Stability against breakup of charges (+3, +3, −2, −4) of masses (10, 2, 1, 1) in a plane

Four point charges move in a continuous plane, with H = Σ pᵢ²/2mᵢ + Σᵢ<ⱼ qᵢqⱼ/rᵢⱼ and ħ = 1. Particles 1 to 4 have charges +3, +3, −2, −4 and masses 10, 2, 1, 1. E is the bottom of the spectrum, at zero total momentum. Labels such as 13 name groups of particles. Is there a bound state, and by how much?

All bounds are rounded outwards (lower ones down, upper ones up). Percentages come from the printed numbers and, except the first trial function's, are rounded down.

By the HVZ theorem the continuum starts at the lowest breakup into two fragments. A trial energy proves binding only against lower bounds on those. A fragment with no attraction counts as 0, and a pair with attraction −g/r and ν = 1/mᵢ + 1/mⱼ has −2g²/ν. Triples are bounded below by a verified local energy (Barta) or by their pairs. Upper bounds come from Gaussians or from their own breakups. Rounded outwards:
13: g = 6, ν = 1.1, energy [−65.46, −65.45]
14: g = 12, ν = 1.1, energy [−261.82, −261.81]
23: g = 6, ν = 1.5, energy −48
24: g = 12, ν = 1.5, energy −192
123: [−65.56, −65.45], not shown to be below its pair 13
124: [−314.08, −311.76], at least 19% below its pair 14
134: [−262.26, −261.81], not shown to be below its pair 14
234: [−192.40, −192.00], not shown to be below its pair 24

The breakups are:
fragments | their charges | energy
124 + 3 | +2, −2 | [−314.08, −311.76]
14 + 23 | −1, +1 | [−309.82, −309.81]
134 + 2 | −3, +3 | [−262.26, −261.81]
13 + 24 | +1, −1 | [−257.46, −257.45]
234 + 1 | −3, +3 | [−192.40, −192.00]
123 + 4 | +4, −4 | [−65.56, −65.45]
12 + 34 | +6, −6 | 0
The lowest is 124 + 3. If the lowest breakup has oppositely charged fragments, their 1/r tail binds them. Here every breakup is of that type. So the system is bound whatever a trial function gives.

A first trial function is exp(−Σ aᵢⱼrᵢⱼ²), with a₁₃ = 1.6, a₁₄ = 190, a₂₃ = 24, a₂₄ = 1.7 and the rest zero. Its kinetic energy is Σaν ≈ (1.6 × 1.1 + 190 × 1.1 + 24 × 1.5 + 1.7 × 1.5) ≈ 249. Each ⟨1/r⟩ is √(2π/Ω), where Ω is the pair's resistance in a network of conductances aᵢⱼ: Ω₁₂ = 0.3140, Ω₁₃ = 0.3150, Ω₁₄ = 0.005241, Ω₂₃ = 0.04029, Ω₂₄ = 0.3137, Ω₃₄ = 0.3150. The potential energy is 9 × 4.473 − 6 × 4.466 − 12 × 34.62 − 6 × 12.49 − 12 × 4.475 + 8 × 4.466 ≈ −495. The total, about −246, is 22% short of −314.08.

Sums of such Gaussians, with every aᵢⱼ locally optimized as a random search adds terms, under a growing cap on their widths, give in ball arithmetic the upper bounds U. Margins are relative, and rounded down.
Gaussians | U | margin below −314.08 | below −311.76 (no proof) | seconds
1 | −247 | −21.4% | −20.8% | 0.03
3 | −304 | −3.21% | −2.49% | 0.1
8 | −334 | 6.34% | 7.13% | 0.3
20 | −344.50 | 9.68% | 10.5% | 0.9
60 | −347.54 | 10.6% | 11.4% | 2.5
200 | −347.86 | 10.7% | 11.5% | 11

U first passes −314.08 with eight Gaussians. The system is bound, by at least 33.7. A separate splitting of H into triples gives E ≥ −386.8, so the binding energy is at most 75.1.

In the last trial state (⟨1/r⟩ is rounded so as to raise the energy, and ⟨r⟩ is uncertified):
pairs | qᵢqⱼ | ⟨1/r⟩ | ⟨r⟩ | ⟨r⟩ of the pair alone
12 | +9 | 15.641 | 0.0943 | –
13 | −6 | 14.224 | 0.135 | 0.0917
14 | −12 | 39.166 | 0.0528 | 0.0458
23 | −6 | 14.423 | 0.134 | 0.125
24 | −12 | 23.672 | 0.0861 | 0.0625
34 | +8 | 11.182 | 0.146 | –